Ground state of a quantum tree with five Dirichlet ends

The wires are AB, AD, BC, DE, DF, DG, FH, GI, IJ, AO, BO, FO, GO, IO of length 1. On each, the Hamiltonian is −d²/dx². At an end marked O, ψ = 0. At the vertices A to J, ψ is continuous and its outgoing slopes add up to zero. Bound the lowest level λ₁.

Bounds are rounded outwards (lower ones down, upper ones up), and the tabulated energies are rounded up. Gaps come from the printed bounds.

The total length is 14, and cutting BC, DE, FH or IJ would isolate a part from O, so rearrangement onto an interval with one free end gives λ₁ ≥ π²/784 ≥ 0.0125.

The torsion function w solves −w″ = 1. Its vertex values, named after the vertices, obey Σ(own − neighbour's)/ℓ = Σℓ/2, summed over a vertex's wires, of lengths ℓ:

6A − 2B − 2D = 3
−2A + 6B − 2C = 3
−2B + 2C = 1
−A + 4D − E − F − G = 2
−2D + 2E = 1
−2D + 6F − 2H = 3
−2D + 6G − 2I = 3
−2F + 2H = 1
−2G + 6I − 2J = 3
−2I + 2J = 1

So (A, B, C, D, E, F, G, H, I, J) = (78, 73, 90, 110, 127, 89, 78, 106, 73, 90)/34.

wire | ℓ | w, with x from the first end | maximum | ∫w | ∫w²
AB | 1 | 39/17 + 6x/17 − x²/2 | 2.356 at x = 6/17 | 2.304 | 5.311
AD | 1 | 39/17 + 49x/34 − x²/2 | 55/17 at D | 2.848 | 8.187
BC | 1 | 73/34 + x − x²/2 | 45/17 at C | 2.480 | 6.175
DE | 1 | 55/17 + x − x²/2 | 127/34 at E | 3.569 | 12.757
DF | 1 | 55/17 − 2x/17 − x²/2 | 55/17 at D | 3.010 | 9.092
DG | 1 | 55/17 − 15x/34 − x²/2 | 55/17 at D | 2.848 | 8.187
FH | 1 | 89/34 + x − x²/2 | 53/17 at H | 2.951 | 8.731
GI | 1 | 39/17 + 6x/17 − x²/2 | 2.356 at x = 6/17 | 2.304 | 5.311
IJ | 1 | 73/34 + x − x²/2 | 45/17 at J | 2.480 | 6.175
AO | 1 | 39/17 − 61x/34 − x²/2 | 39/17 at A | 1.230 | 1.954
BO | 1 | 73/34 − 28x/17 − x²/2 | 73/34 at B | 1.157 | 1.724
FO | 1 | 89/34 − 36x/17 − x²/2 | 89/34 at F | 1.392 | 2.510
GO | 1 | 39/17 − 61x/34 − x²/2 | 39/17 at G | 1.230 | 1.954
IO | 1 | 73/34 − 28x/17 − x²/2 | 73/34 at I | 1.157 | 1.724

For a positive function, the least value of −w″/w is a lower bound (Barta), so λ₁ ≥ 1/max w ≥ 0.2677. As a trial state, w gives λ₁ ≤ ∫w/∫w² ≈ 30.96/79.79, at most 0.3881.

A bound on λ₂ comes from the trace of the Green function. Between vertices it is the inverse R of the conductance matrix, and 85R has the lower triangle

A: 42
B: 21 53
C: 21 53 138
D: 20 10 10 50
E: 20 10 10 50 135
F: 10 5 5 25 25 55
G: 8 4 4 20 20 10 42
H: 10 5 5 25 25 55 10 140
I: 4 2 2 10 10 5 21 5 53
J: 4 2 2 10 10 5 21 5 53 138

Setting ψ = 0 at all vertices lowers no level, and reduces Σ1/λₙ by T = Σℓ(Rᵤᵤ + Rᵤᵥ + Rᵥᵥ)/3 = (116 + 112 + 244 + 235 + 130 + 112 + 250 + 116 + 244 + 42 + 53 + 55 + 42 + 53)/255 = 1804/255. It leaves the lowest levels π² and π². So 1/λ₁ ≤ T + 1/π², or λ₁ ≥ 0.1393, and 1/λ₂ ≤ T + 2/π² − 1/0.3881, or λ₂ ≥ 0.212. That fails to clear 0.3881.

Grounding one more vertex (ψ = 0 there) gives a lowest level of at most λ₂. The new torsion function peaks at 37/14 for A, 3.330 for B, 163/46 for C, 2 for D, 2.426 for E, 28/11 for F, 37/14 for G, 89/28 for H, 3.330 for I and 163/46 for J. With D grounded it has A = 1, B = 3/2, C = 2, E = 1/2, F = 1, G = 1, H = 3/2, I = 3/2, J = 2 and peaks at C and at J, so Barta gives λ₂ ≥ 0.500.

The energy of w is 30.96/79.79 ≈ 0.3880, and its variance is 14/79.79 − 0.3880² ≈ 0.0249. Temple's bound is 0.3880 − 0.0249/(0.5 − 0.3880), so λ₁ ≥ 0.1656, no better than Barta's 0.2677. Each further step solves −v″ = w and replaces w by v. The table gives its energy and variance, and Temple's bound both with λ₂ ≥ 0.5 and with λ₂ ≥ 0.707, which an exact count of levels proves.

step | upper | variance | lower, with 0.5 | with 0.707 | smaller gap/upper | time so far
1 | 0.38803 | 0.0249 | 0.1656 | 0.3099 | 20% | <1 ms
2 | 0.38028 | 0.000693 | 0.3744 | 0.3781 | 0.57% | 2 ms
3 | 0.379143 | 0.000135 | 0.37802 | 0.37873 | 0.11% | 4 ms
4 | 0.37889194 | 3.083×10⁻⁵ | 0.378637 | 0.378797 | 0.025% | 7 ms